A pseudospin-5/2 Bose gas with collision energies 0, 4, 7: bounds for all particle numbers

N bosons share the 6 states of a pseudospin f = 5/2, such as the lowest Landau level of a sphere with 5 vortices. With n_F the number of pairs of total spin F = 1, 3, 5,
H = 4 n₃ + 7 n₅.
Bound the ground-state energy E_N for every N, and the energy per pair e = lim 2E_N/N².

Bounds are rounded outwards (lower ones down, upper ones up).

The energy per pair is linear in the fractions x_F of pairs with each F, and any condensate bounds it from above. In one Zeeman state the x_F are squared Clebsch–Gordan coefficients, and the energies are about 7 for |5/2⟩, 5.667 for |3/2⟩ and 4.4 for |1/2⟩. The lowest has x = (9/35, 4/15, 10/21). Among all superpositions of two Zeeman states, the following have the two lowest interior minima. The state √p |5/2⟩ + √(1 − p) |−5/2⟩ has 7 p² + 7 (1 − p)² + (7/3) p(1 − p), which is 49/12 ≤ 4.084 at p = 1/2. The state √p |3/2⟩ + √(1 − p) |−1/2⟩ has (17/3) p² + (22/5) (1 − p)² + (36/5) p(1 − p), which is 898/215 ≤ 4.177 at p = 12/43. A search over all 6 amplitudes finds nothing below the best of these, so e ≤ 4.084, with x ≈ (0.357, 0.139, 0.504).

For k = 1, …, 5, the rank-k multipole's square, N + 2 Σ R_k(F) n_F with the 6j symbol R_k(F) = 6{5/2 5/2 F; 5/2 5/2 k}, isn't negative. So G_k = Σ R_k(F) x_F ≥ −1/(N − 1), which tends to 0. Minimizing over the x_F under such conditions bounds e from below. Start from e ≥ 0 at x₁ = 1, and each time impose the violated one that gains most.
1. G₁ = (−31 x₁ − 11 x₃ + 25 x₅)/35 is −31/35 there. Imposing G₁ ≥ 0 gives e ≥ 3.875, at x₁ = 25/56 and x₅ = 31/56. In its place, G₃ (which was −0.31) would give 1.820 and G₄ (which was −0.14) would give 0.960.
2. G₃ = (−66 x₁ + 79 x₃ + 25 x₅)/210 is −0.0744 there. Imposing G₃ ≥ 0 gives e ≥ 4.083, at x₁ = 5/14, x₃ = 5/36 and x₅ = 127/252. In its place, G₄ (which was −0.051) would give 4.016.
All 5 now hold. As Σ x_F = 1,
4 x₃ + 7 x₅ = 49/12 + (217/60) G₁ + (14/5) G₃,
so for every N, (49/12) N(N − 1) − (77/12) N ≤ 2E_N ≤ (49/12) N(N − 1).

The two sides meet: e = 49/12, against a mean of 5 over all pair states. So the condensate √(1/2) |5/2⟩ + √(1/2) |−5/2⟩ is a global minimum, and any other also has G₁ = G₃ = 0. Unrounded, the best condensate has G₁ = 0, G₂ ≈ 0.36, G₃ = 0, G₄ ≈ 0.024, G₅ ≈ 0.27.

At finite N, the bounds on E_N are:
N | ≥ (same certificate) | ≥ (linear program at this N) | ≤ (diagonalization) | ≤ (condensate)
9 | 118.1 | 119.8 | 127.8 | 147.0
12 | 231.0 | 231.0 | 240.7 | 269.5
16 | 438.6 | 438.6 | 451.7 | 490.0
24 | 1050.0 | 1050.0 | 1069.5 | 1127.0
40 | 3056.6 | 3056.6 | 3089.3 | 3185.0